The C4–C5 spin correlation in silabenzene from density matrices under an energy cap

Silabenzene, C₅H₆Si, is the planar ring SiH–CH–CH–CH–CH–CH, numbered 1 to 6 in that order. The ring atoms lie on a circle in the yz plane, with z pointing from its centre to Si1 and numbers increasing from +z towards +y, and outside bonds are radial. Its bonds, and their symmetric copies, are Si1–C2 = 1.77, C2–C3 = 1.40, C3–C4 = 1.40, Si–H = 1.48 and C–H = 1.09 Å. Ĥ is the Coulomb Hamiltonian of 6 π electrons (44 more are frozen) in 6 orbitals: π₁² π₂² π₃² of Hartree–Fock (RHF) in cc-pVDZ, and the 3 virtual π combinations closest to the STO-3G space. Its rounded integrals define a finite-basis problem, not the continuum one. Energies are in mEh, with totals counted from E(RHF) = −481.729 Eh. The Fock levels are π₁ −470 (25% on C4), π₂ −344 (28% each on C2 and C6), π₃ −280 (33% on Si1), π₄ 207 (52% on Si1), π₅ 238 (28% each on C3 and C5) and π₆ 434 (25% on C4). Percentages are uncertified weights of orbitals on atoms and, below, of vectors in excitations i → a of the RHF determinant (only the largest are listed).

ψ is the lowest of 95 ¹A₁ states (in C₂v), and A is the C4–C5 spin correlation, the scalar product of the π spins on the two atoms, averaged over its C₂v images. Operators are projected on these states. Atomic orbitals are the valence STO-3G functions, projected on the active orbitals and Löwdin-orthogonalized. Enclose ⟨A⟩ in ψ by semidefinite programs over the 204 elements of the one- and two-electron density matrices, given the electron number N, the spin S and an upper bound U on the energy. Bounds are rounded outwards. Widths are taken from the printed bounds; other table entries, intermediate steps and diagnostics use unrounded values.

On the ¹A₁ states, verified factorizations give A₋ = −0.5 ≤ A ≤ A₊ = 0.25. Every state has ⟨O†O⟩ ≥ 0 for O ~ aa (D), a†a† (Q) and a†a (G), and ⟨O†O + OO†⟩ ≥ 0 for aaa (T1) and a†aa (T2). For O ~ a†a that keep its spin and spatial symmetry, the eigenstate ψ also obeys 7 Brillouin equations ⟨[Ĥ, O]⟩ = 0 (B) and, being the lowest, stability, ⟨[O†, [Ĥ, O]]⟩ ≥ 0 (St). So ⟨A⟩ lies between the extremes of A over all density matrices that pass these tests and have ⟨Ĥ⟩ ≤ U; no gap is needed. With U = −58.04, from full CI, verified dual solutions give these intervals, whose widths are in units of 0.0714, the distance from RHF's −0.1579 to the uncertified true −0.2293:
conditions | largest block | seconds | energy ≥ | ⟨A⟩ | width
D and occupations ≤ 2 | 13 | 0.10 | −987 | [−1.378, 0.626] | 28
DQ | 13 | 0.12 | −270 | [−0.566, 0.152] | 10
DQG | 20 | 0.25 | −69 | [−0.303, −0.177] | 1.8
DQG + B | 20 | 0.26 | −69 | [−0.297, −0.182] | 1.6
DQG + T1 + T2 | 112 | 4.2 | −58.35 | [−0.241, −0.219] | 0.31
DQG + T1 + T2 + B | 112 | 4.0 | −58.35 | [−0.239, −0.220] | 0.27

B removes 8.7% of the DQG width. It cannot raise the energy bound, since the relaxed set is closed under orbital rotations. T1 and T2 take the distance from that bound to U from 10.96 to 0.31, for which a square-root law predicts a width of 0.126×√(0.31/10.96) ≈ 0.021; it is 0.022. Keeping occupations between 0 and 2, DQG + B gives [−0.307, −0.169] without D, [−0.304, −0.172] without Q and [−0.564, 0.150] without G.

On states of this N and S, with the squares O†O sorted by O's spin, the DQG certificates read, with rounded multipliers, A + 0.303 ⪰ 0.00286(U − Ĥ) + squares, whose mean in ψ includes 46% from triplet G, 30% from singlet G and 14% from singlet D; and −0.177 − A ⪰ 0.00368(U − Ĥ) + squares, whose mean in ψ includes 33% from triplet G, 33% from singlet G and 11% from singlet D. DQG's extreme one-electron density matrices (uncertified) differ most in:
element | at the minimum | in ψ | at the maximum
π₃–π₆ | 0.064 | 0.003 | −0.079
π₁–π₄ | −0.053 | 0.0004 | 0.068
π₅ | 0.123 | 0.073 | 0.059
π₂ | 1.879 | 1.930 | 1.944
The minimum has |⟨[Ĥ, O]⟩| = 46 for the rotation of π₃ into π₆, and a violated doublet T2 condition, led by a†(π₂) a(π₁) a(π₄). The maximum has |⟨[Ĥ, O]⟩| = 51 for the rotation of π₃ into π₆, and a violated doublet T2 condition, led by a†(π₂) a(π₃) a(π₄).

Looser caps give these intervals, beside the extremes over genuine states under the same cap:
cap U | all ¹A₁ states (uncertified) | DQG | DQG + B | DQG + B + St
none | – | [−0.613, A₊] | [−0.613, A₊] | [−0.613, A₊]
0 (RHF) | [−0.363, −0.080] | [−0.395, −0.054] | [−0.382, −0.066] | [−0.382, −0.068]
−54.6 (CISD) | [−0.264, −0.194] | [−0.312, −0.165] | [−0.306, −0.171] | [−0.306, −0.171]
−58.04 (full CI) | [−0.2311, −0.2275] | [−0.303, −0.177] | [−0.297, −0.182] | [−0.297, −0.182]

The RHF value, −0.1579, is first excluded by DQG, and DQG + T1 + T2 + B proves that correlation in this space lowers ⟨A⟩ by 0.062 to 0.082. ⟨A⟩ is negative, as DQG is the first to prove.